A dilute three-dimensional Bose gas with one repulsive step

Spinless bosons fill space, with ħ = mass = 1 and a pair potential v(r) that is 1 up to r = 1 and 0 beyond. We bound the ground-state energy per particle, e, in the thermodynamic limit, at the densities n = 0.00005, n = 2×10⁻⁸, n = 5×10⁻¹⁰ and n = 2×10⁻¹⁴.

Bounds on e are rounded outwards (lower ones down, upper ones up), and the gaps between them come from the printed numbers. Each k² is rounded down.

Solve ∇²f = vf outwards, with sinh(κr)/r and cosh(κr)/r, κ = √v: κ = 1 gives f′/f = 0.3130 at r = 1. Matching 1 − a/r gives the scattering length a = 0.3130/1.313 = 0.2384. Energies marked * are in units of the dilute limit, 2πna. The mean field would give e* ≤ 1.399.

Dyson's lemma. If −∇²f + vf = k²f has f > 0 and f′ ≥ 0 up to R, then integrating along rays in the other particles' Voronoi cells gives H ≥ k²X/2, where X counts the particles with a neighbour within R. The others form a packing, so their share is at most √2/(nR³) (Hales), and e ≥ k²(1 − share)/2.

From above, take such an f with f′(b) just above 0, scaled to 1 from b on. Its product over pairs has e = (n/2)∫g(v − ½∇²ln f) (Jackson–Feenberg). The bracket is nonnegative, and as f ≤ 1 the pair distribution obeys g ≤ f²/(1 − h)², with h = n∫(1 − f²). So e ≤ e₂/(1 − h)², where e₂ = (n/2)∫(f′² + vf²).

Quantity | n = 0.00005 | n = 2×10⁻⁸ | n = 5×10⁻¹⁰ | n = 2×10⁻¹⁴
na³ | 6.77×10⁻⁷ | 2.71×10⁻¹⁰ | 6.77×10⁻¹² | 2.71×10⁻¹⁶
R | 38 | 530 | 1900 | 55000
k² | 0.0000131 | 4.8×10⁻⁹ | 1.04×10⁻¹⁰ | 4.29×10⁻¹⁵
packed share | 0.5155 | 0.475 | 0.4124 | 0.425
e* ≥ | 0.0423 | 0.0420 | 0.0407 | 0.0411
b | 15 | 200 | 600 | 20000
h | 0.00678 | 0.000480 | 0.000108 | 4.79×10⁻⁶
e₂* | 1.0194 | 1.0014 | 1.00048 | 1.0000
e* ≤ | 1.0334 | 1.0024 | 1.0007 | 1.0001

Cells (Lieb–Yngvason). In Neumann cells of side ℓ, keep a share η of the kinetic energy, with gap Δ = ηπ²/(2ℓ²), and turn the rest into UX, with U = (1 − η)k²/2. In the constant state |0⟩ of p particles, let q be the chance that a pair is within R, and q₀ ≤ 1 its value without walls. Then ⟨X⟩ ≥ x = p(q/q₀)(1 − (1 − q₀)^(p−1)), and counting pairs gives ⟨X²⟩/⟨X⟩ ≤ w = min(p, p(p − 1)q[2 + (p − 2)(4q₀ + (p − 3)q)]/x). Since X ≥ X|0⟩⟨0|X/⟨X⟩, the cell's energy Eₚ is at least the smaller root of E² − (Δ + Uw)E + ΔUx, and E₁ = 0. If Eₚ ≥ μp − c up to a p at which Eₚ ≥ μp, superadditivity extends that to all p, and e ≥ μ − c/(nℓ³). The tables show a few p, and their x, w and Eₚ* use unrounded inputs.

n = 0.00005: ℓ = 39, R = 12, k² = 0.000429 and η = 0.3 give Δ* = 13.0, U* = 2.00 and q = 0.08405. Take μ* = 0.4299.
p | 2 | 7 | 11
x | 0.1681 | 2.613 | 5.515
w | 2.000 | 7.000 | 11.00
Eₚ* | 0.2616 | 2.811 | 4.741
Eₚ* − μ*p | −0.5982 | −0.1983 | 0.0121
The worst of all p ≤ 11 is p = 2, so e* ≥ 0.4299 − 0.5982/2.96595, which certifies 0.228.

n = 2×10⁻⁸: ℓ = 730, R = 120, k² = 4.15×10⁻⁷ and η = 0.2 give Δ* = 61.8, U* = 5.54 and q = 0.01535. Take μ* = 0.8812.
p | 2 | 4 | 8 | 15 | 22
x | 0.03071 | 0.1808 | 0.8133 | 2.862 | 5.917
w | 2.000 | 2.221 | 3.074 | 6.042 | 11.18
Eₚ* | 0.1446 | 0.8453 | 3.707 | 11.73 | 19.43
Eₚ* − μ*p | −1.6178 | −2.6795 | −3.3426 | −1.488 | 0.0436
The worst of all p ≤ 22 is p = 8, so e* ≥ 0.8812 − 3.3426/7.78034, which certifies 0.451.

n = 5×10⁻¹⁰: ℓ = 2900, R = 390, k² = 1.2×10⁻⁸ and η = 0.15 give Δ* = 118, U* = 6.81 and q = 0.008716. Take μ* = 1.106.
p | 2 | 6 | 12 | 24 | 36
x | 0.01743 | 0.2562 | 1.094 | 4.309 | 9.277
w | 2.000 | 2.314 | 3.358 | 7.731 | 15.58
Eₚ* | 0.1065 | 1.556 | 6.539 | 23.51 | 40.54
Eₚ* − μ*p | −2.1055 | −5.08 | −6.733 | −3.034 | 0.724
The worst of all p ≤ 36 is p = 12, so e* ≥ 1.106 − 6.733/12.1945, which certifies 0.553.

n = 2×10⁻¹⁴: ℓ = 130000, R = 8600, k² = 1.12×10⁻¹² and η = 0.065 give Δ* = 634, U* = 17.5 and q = 0.001124. Take μ* = 1.529.
p | 2 | 22 | 44 | 101 | 158
x | 0.002249 | 0.5132 | 2.074 | 10.70 | 25.41
w | 2.000 | 2.555 | 4.246 | 14.21 | 32.87
Eₚ* | 0.03725 | 8.486 | 34.09 | 165.4 | 315.2
Eₚ* − μ*p | −3.02075 | −25.152 | −33.186 | 10.971 | 73.618
The worst of all p ≤ 158 is p = 44, so e* ≥ 1.529 − 33.186/43.94, which certifies 0.773.

Result | n = 0.00005 | n = 2×10⁻⁸ | n = 5×10⁻¹⁰ | n = 2×10⁻¹⁴
e* ≥, cells reoptimized for Temple's Ux(Δ − Uw)/(Δ − Ux) | 0.197 | 0.426 | 0.541 | 0.769
best gap/upper bound | 78% | 55% | 45% | 23%